Ising model on the triangular bilayer, with J₁, J₁′, J₂, J₃, J₄ and h

The infinite triangular bilayer consists of the integer points (x, y, z) with z = 0 or 1, with metric R² = x² + xy + y² + z². Each site has a spin σ = ±1, and H = Σ J σᵢσⱼ − Σ h σᵢ, counting each pair once, with couplings labelled by symmetry class.

class | R² | example | pairs per site
1 | 1 | (0,0,0) to (1,0,0), Δz = 0 | 3
1′ | 1 | (0,0,0) to (0,0,1), Δz = ±1 | 1/2
2 | 2 | (0,0,0) to (1,0,1) | 3
3 | 3 | (0,0,0) to (1,1,0) | 3
4 | 4 | (0,0,0) to (2,0,0), Δz = 0 | 3

Bound the ground-state energy per site, E₀, for (J₁, J₁′, J₂, J₃, J₄, h) = (3, −3, 2, 1, 1, 1), (8, −7, −3, 4, 2, 2) and (10, 10, 1, 3, 3, 80).

With spatial averages M = ⟨σ⟩ and C = ⟨σᵢσⱼ⟩, the energy per site is E = 3J₁C₁ + (1/2)J₁′C₁′ + 3J₂C₂ + 3J₃C₃ + 3J₄C₄ − hM. An inequality that holds in every state of a small cluster can be averaged over all the cluster's symmetry images. That makes it a linear constraint on these moments in any configuration, periodic or not. Below, a, b, c, … are the values on a cluster's sites, in order, and brackets give the classes of their pairs. Each step adds a constraint that the last optimum violates, and minimizes E again. The steps were picked from a wider search, with the final certificate known.

For (3, −3, 2, 1, 1, 1), E = −M + 9C₁ − (3/2)C₁′ + 6C₂ + 3C₃ + 3C₄. Term by term, E ≥ −47/2 at the moments (M, C₁, C₁′, C₂, C₃, C₄) = (1, −1, 1, −1, −1, −1).
On the pair a (0,0,0), b (1,0,0) [in class 1], L₁ = ⟨(1−a)(1−b)⟩ = 1 − 2M + C₁ ≥ 0. It was −2 at the last optimum; now linear programming gives E ≥ −45/2 at (0, −1, 1, −1, −1, −1).
On the right triangle a (0,0,0), b (2,0,0), c (1,0,1) [ac, bc in class 2; ab in 4], ⟨(a+b+c)²⟩ = 3 + 4C₂ + 2C₄ ≥ 1, as the sum is odd, so L₂ = 1 + 2C₂ + C₄ ≥ 0. It was −2; now E ≥ −33/2 at (0, −1, 1, −1, −1, 1).
On (0,0,0), (1,0,0), (0,1,0) [all pairs in class 1], (a+b+c)² ≥ 1 gives L₃ = 1 + 3C₁ ≥ 0. It was −2; now E ≥ −65/6 at (1/3, −1/3, 1, −1, −1, 1).
On (0,0,0), (1,0,0), (0,0,1) [ab in 1; ac in 1′; bc in 2], (b+c−a)² ≥ 1 gives L₄ = 1 − C₁ − C₁′ + C₂ ≥ 0. It was −2/3, but (1/3, −1/3, 1, −1/3, −1, −1/3) still reaches −65/6.
On (0,0,0), (1,1,0), (1,0,1) [ac, bc in 2; ab in 3], (a+b+c)² ≥ 1 gives L₅ = 1 + 2C₂ + C₃ ≥ 0. It was −2/3, but (1/3, −1/3, 1, 0, −1, −1) still reaches −65/6.
On (0,0,0), (2,0,0), (0,2,0) [all pairs in class 4], (a+b+c)² ≥ 1 gives L₆ = 1 + 3C₄ ≥ 0. It was −2; now E ≥ −53/6 at (1/3, −1/3, 1, −1/3, −1/3, −1/3).
On a (0,0,0), b (1,0,0), c (2,0,0), d (0,2,0) [ab, bc in 1; bd in 3; ac, ad, cd in 4], ⟨(a+b+c+d−1)²⟩ = 5 − 8M + 4C₁ + 2C₃ + 6C₄ ≥ 1, so L₇ = 2 − 4M + 2C₁ + C₃ + 3C₄ ≥ 0. It was −4/3; now E ≥ −17/2 at (0, −1/3, 1, −1/3, −1/3, −1/3).
On a (0,−1,0), b (−1,0,0), c (1,0,0), d (0,1,0), e (0,0,1) [ab, cd in 1; ae, be, ce, de in 2; ac, bd in 3; ad, bc in 4], ⟨(a+b+c+d+e)²⟩ = 5 + 4C₁ + 8C₂ + 4C₃ + 4C₄ ≥ 1, so L₈ = 1 + C₁ + 2C₂ + C₃ + C₄ ≥ 0. It was −2/3; now E ≥ −41/6 at (1/3, −1/3, 1, −1/3, −1/3, 1/3).
On a (0,0,0), b (1,0,0), c (2,0,0), d (0,1,0), e (1,1,0), f (0,2,0) [ab, ad, bc, bd, be, ce, de, df, ef in 1; ae, bf, cd in 3; ac, af, cf in 4], ⟨(a+b+c+d+e+f−1)²⟩ = 7 − 12M + 18C₁ + 6C₃ + 6C₄ ≥ 1, so L₉ = 1 − 2M + 3C₁ + C₃ + C₄ ≥ 0. It was −2/3; now E ≥ −13/2 at (0, −1/3, 1, −1/3, −1/3, 1/3).
The certificate is E + 13/2 = 2L₃ + L₄ + (5/2)L₈ + (1/2)L₉ + (1/2)(1 − C₁′), in which no term is negative. From above, a search of periodic cells suggests σ = −1 only where x − y ≡ 0, 1 mod 4 (8-site cell). Per cell 16 of 24, 0 of 4, 16 of 24, 8 of 24 and 16 of 24 pairs are antiparallel, and the moments are (0, −1/3, 1, −1/3, 1/3, −1/3), so E₀ = −13/2.
Relative to the ordering energy (a uniformly random configuration’s energy minus this one’s), 13/2, the gap went 262%, 246%, 154%, 67%, 67%, 67%, 36%, 31%, 5.1%, 0, and dropping one constraint reopens it to 62% (L₃), 5.1% (L₄), 26% (L₈) or 5.1% (L₉). The simpler choice of σ = −1 only where x − y ≡ 0 mod 3 (6-site cell) has moments (1/3, −1/3, 1, −1/3, 1, −1/3), so the certificate's nonzero term is L₈ = 2/3, and it lies (5/2)·(2/3) = 5/3 above the lower bound.

For (8, −7, −3, 4, 2, 2), E = −2M + 24C₁ − (7/2)C₁′ − 9C₂ + 12C₃ + 6C₄. With L₁ to L₉, E ≥ −199/6 at (−2/3, −1/3, 1, 1, −1, −1/3).
On a (0,0,0), b (1,0,0), c (0,1,0), d (0,0,1), e (1,0,1) [ab, ac, bc, de in 1; ad, be in 1′; ae, bd, cd, ce in 2], ⟨(a+b+c−d−e)²⟩ = 5 + 8C₁ − 4C₁′ − 8C₂ ≥ 1, so L₁₀ = 1 + 2C₁ − C₁′ − 2C₂ ≥ 0. It was −8/3; now E ≥ −139/6 at (−2/3, −1/3, −1, 2/3, −1, −1/3).
On the regular hexagon a (1,0,0), b (2,0,0), c (0,1,0), d (2,1,0), e (0,2,0), f (1,2,0) [ab, ac, bd, ce, df, ef in 1; ad, ae, bc, bf, cf, de in 3; af, be, cd in 4], ⟨(a+b+c+d+e+f−1)²⟩ = 7 − 12M + 12C₁ + 12C₃ + 6C₄ ≥ 1, so L₁₁ = 1 − 2M + 2C₁ + 2C₃ + C₄ ≥ 0. It was −2/3; now E ≥ −45/2 at (−1, −1/3, −1, 2/3, −1, −1/3).
On the centred hexagon a (1,0,0), b (2,0,0), c (0,1,0), d (1,1,0), e (2,1,0), f (0,2,0), g (1,2,0) [ab, ac, ad, bd, be, cd, cf, de, df, dg, eg, fg in 1; ae, af, bc, bg, cg, ef in 3; ag, bf, ce in 4], ⟨(a+b+c+d+e+f+g)²⟩ = 7 + 24C₁ + 12C₃ + 6C₄ ≥ 1, so L₁₂ = 1 + 4C₁ + 2C₃ + C₄ ≥ 0. It was −8/3; now E ≥ −79/6 at (−1/3, 1/3, −1/3, 1, −1, −1/3).
On a (1,0,0), b (2,0,0), c (0,1,0), d (2,1,0), e (0,2,0), f (1,2,0), g (1,1,1) [ab, ac, bd, ce, df, ef in 1; ag, bg, cg, dg, eg, fg in 2; ad, ae, bc, bf, cf, de in 3; af, be, cd in 4], ⟨(a+b+c+d+e+f−g)²⟩ = 7 + 12C₁ − 12C₂ + 12C₃ + 6C₄ ≥ 1, so L₁₃ = 1 + 2C₁ − 2C₂ + 2C₃ + C₄ ≥ 0. It was −8/3; now E ≥ −19/2 at (0, 0, 1, 0, −1, 1).
The certificate is E + 19/2 = (11/4)L₁₀ + L₁₁ + (13/4)L₁₂ + (7/4)L₁₃ + (3/4)(1 − C₁′). Take σ = −1 only where 2x − y ≡ 0, 1, 2, 3 mod 8 (16-site cell). Per cell 24 of 48, 0 of 8, 24 of 48, 32 of 48 and 32 of 48 pairs are antiparallel, and the moments are (0, 0, 1, 0, −1/3, −1/3), so E₀ = −19/2.
Relative to the ordering energy, 19/2, the gap went 249%, 144%, 137%, 39%, 0, and dropping one constraint reopens it to 39% (L₁₀), 11% (L₁₁), 36% (L₁₂) or 39% (L₁₃). The simpler choice of σ = −1 only where 2x − y ≡ 0, 1, 3 mod 6 (12-site cell) has moments (0, −1/9, 1, −1/9, −1/3, 1/9), so the certificate's nonzero terms are L₁₁ = 2/9 and L₁₃ = 4/9, and it lies 2/9 + (7/4)·(4/9) = 1 above the lower bound.

For (10, 10, 1, 3, 3, 80), E = −80M + 30C₁ + 5C₁′ + 3C₂ + 9C₃ + 9C₄. With L₁ to L₁₃, E ≥ −296/5 at (1, 1, −1, −1/5, −3/5, 1/5).
On (0,0,0), (2,0,0) [in class 4], L₁₄ = ⟨(1−a)(1−b)⟩ = 1 − 2M + C₄ ≥ 0. It was −4/5; now E ≥ −55 at (1, 1, −1, 0, −1, 1).
On (0,0,0), (0,0,1) [in class 1′], L₁₅ = ⟨(1−a)(1−b)⟩ = 1 − 2M + C₁′ ≥ 0. It was −2; now E ≥ −128/3 at (2/3, 1/3, 1/3, −1/3, −1/3, 1/3).
On the sites of L₉, ⟨(a+b+c+d+e+f−3)²⟩ = 15 − 36M + 18C₁ + 6C₃ + 6C₄ ≥ 1, so L₁₆ = 7 − 18M + 9C₁ + 3C₃ + 3C₄ ≥ 0. It was −2; now E ≥ −221/6 at (7/12, 1/6, 1/6, −2/3, 1/3, 1/3).
On (0,0,0), (1,0,1) [in class 2], L₁₇ = ⟨(1−a)(1−b)⟩ = 1 − 2M + C₂ ≥ 0. It was −5/6; now E ≥ −36 at (1, 1, 1, 1, −1/3, 1).
On the sites of L₁₂, ⟨(a+b+c+d+e+f+g−4)²⟩ = 23 − 56M + 24C₁ + 12C₃ + 6C₄ ≥ 1, so L₁₈ = 11 − 28M + 12C₁ + 6C₃ + 3C₄ ≥ 0. It was −4; now E ≥ −172/5 at (3/5, 1/5, 1/5, 1/5, 7/15, 1/5).
On a (0,0,0), b (1,0,0), c (0,1,0), d (0,0,1), e (1,0,1), f (0,1,1) [ab, ac, bc, de, df, ef in 1; ad, be, cf in 1′; ae, af, bd, bf, cd, ce in 2], ⟨(a+b+c+d+e+f−3)²⟩ = 15 − 36M + 12C₁ + 6C₁′ + 12C₂ ≥ 1, so L₁₉ = 7 − 18M + 6C₁ + 3C₁′ + 6C₂ ≥ 0. It was −4/5; now E ≥ −34 at (3/5, 1/5, 1/5, 1/3, 7/15, 1/5).
The certificate is E + 34 = 6L₁ + 3L₁₄ + (7/2)L₁₅ + L₁₆ + L₁₈ + (1/2)L₁₉. Take σ = −1 only where x − y + 2z ≡ 0 mod 5 (10-site cell). Per cell 12 of 30, 2 of 5, 10 of 30, 8 of 30 and 12 of 30 pairs are antiparallel, which matches the optimum, so E₀ = −34.
Relative to the ordering energy, 34, the gap went 74%, 62%, 25%, 8.3%, 5.9%, 1.2%, 0, and dropping one constraint reopens it to 3.4% (L₁), 5.9% (L₁₄), 13% (L₁₅), 2.8% (L₁₆), 5.9% (L₁₈) or 1.2% (L₁₉). For general couplings the multipliers are (3h − 3J₁ − 3J₁′ − 15J₂ − 27J₃ − 18J₄)/5 on L₁, (12J₄ + 3h − 18J₁ − 3J₁′ − 12J₃)/10 on L₁₄, (J₁′ − 3J₂)/2 on L₁₅, (6J₁ + J₁′ − J₃ + 6J₄ − h)/5 on L₁₆, (6J₃ + h − 6J₁ − J₁′ − 6J₄)/10 on L₁₈ and J₂/2 on L₁₉. Varying h alone, the proof holds for 70 ≤ h ≤ 85. Below 70 the structure is beaten by σ = −1 only where x − y − z ≡ 0 mod 3 (6-site cell), with moments (1/3, −1/3, −1/3, 1/3, 1, −1/3).

The searches whose results were kept took 1 s.